A two-dimensional electron and a repulsive charge in a magnetic field, with a flux line: moment bounds

In effective atomic units H = ½(p + A)² + 1/r in the continuum plane, with A_φ = 2r + (1/3)/r and no spin. Enclose E, the lowest level that goes as e^(imφ) with m = 0 and vanishes at the origin.

Bounds are rounded outwards (lower ones down, upper ones up). Gaps and percentages come from the printed numbers.

The radial potential is (1/18)/r² + 1/r + 2/3 + 2r². Without the charge, the lowest radial function is g = r^(1/3) exp(−r²), at 10/3. Write E = 10/3 − b. Then b < 0, and g as a trial gives b ≥ −1.79 > −2.

The true radial function ψ is positive, so μⱼ = ∫rʲgψ dr are moments of a positive measure. Testing the equation against rʲg gives (b + 2j)μⱼ₊₁ = −μⱼ + ½j(j + 2/3)μⱼ₋₁. From μ₀ = 1,
  μ₁ = −1/b
  μ₂ = (−μ₁ + (5/6)μ₀)/(b + 2) = (6 + 5b)/[6b(2 + b)]
  μ₃ = (−μ₂ + (8/3)μ₁)/(b + 4) = (−38 − 21b)/[6b(2 + b)(4 + b)]
  μ₄ = (−μ₃ + (11/2)μ₂)/(b + 6) = (340 + 328b + 55b²)/[12b(2 + b)(4 + b)(6 + b)]
  μ₅ = (−μ₄ + (28/3)μ₃)/(b + 8) = (−13788 − 10168b − 1341b²)/[36b(2 + b)(4 + b)(6 + b)(8 + b)]
  μ₆ = (−μ₅ + (85/6)μ₄)/(b + 10) = (258776 + 272276b + 67962b² + 4675b³)/[72b(2 + b)(4 + b)(6 + b)(8 + b)(10 + b)]

So every Hankel determinant of the moments is positive. Each is cleared of positive factors here, and solved within the interval left so far.
  μ₀μ₂ − μ₁²: −12 + 5b² > 0, so b ≤ −1.5491.
  μ₁μ₃ − μ₂²: 312 + 204b − 34b² − 25b³ > 0, so b ≥ −1.6080.
  3×3, from μ₀ to μ₄: −3168 + 8784b + 15744b² + 3912b³ − 3142b⁴ − 1571b⁵ − 175b⁶ > 0, so b ≤ −1.5923.
  3×3, from μ₁ to μ₅: 7785792 + 14391360b + 8446224b² + 194064b³ − 1742356b⁴ − 724100b⁵ − 115465b⁶ − 6525b⁷ > 0, so b ≥ −1.5947.
  4×4, from μ₀ to μ₆: 54382593024 + 135482029056b + 100891236096b² − 18129705984b³ − 66629102976b⁴ − 34458675840b⁵ − 1979720288b⁶ + 5001266432b⁷ + 2405296388b⁸ + 544050356b⁹ + 68138447b¹⁰ + 4535900b¹¹ + 125125b¹² > 0, so b ≤ −1.5939.

To illustrate, take b a little off the final result. At b = −1.61, μ₁ to μ₃ are 0.621118, 0.544142 and 0.465344, and the matrix from μ₁ has pivots 0.621 and −0.011. At b = −1.58, μ₁ to μ₄ are 0.632911, 0.477195, 0.500235 and 0.480619, and the matrix from μ₀ has pivots 1.00, 0.0766 and −0.26. So both are excluded.

Exact root isolation continues this, with abs(b) taken at the last upper bound:
last moment | degree in b | b ≥ | b ≤ | gap/abs(b) | seconds
μ₂ | 2 | −1.79 | −1.54 | 0.16 | <0.001
μ₃ | 3 | −1.608 | −1.549 | 0.037 | <0.001
μ₄ | 6 | −1.608 | −1.592 | 0.010 | 0.003
μ₅ | 7 | −1.5947 | −1.5923 | 0.0015 | 0.003
μ₆ | 12 | −1.59467 | −1.59391 | 4.8e-4 | 0.006
μ₇ | 14 | −1.59406 | −1.59391 | 9.4e-5 | 0.007
μ₈ | 20 | −1.594051 | −1.594007 | 2.8e-5 | 0.01
μ₉ | 22 | −1.5940162 | −1.5940072 | 5.6e-6 | 0.01
μ₁₀ | 30 | −1.5940162 | −1.5940133 | 1.8e-6 | 0.03
μ₁₁ | 33 | −1.59401393 | −1.59401331 | 3.9e-7 | 0.03
So 4.92734664 ≤ E ≤ 4.92734727. First-order theory gives b ≈ −√2·Γ(5/6)/Γ(4/3) ≈ −1.788, which overstates the repulsion by 12%.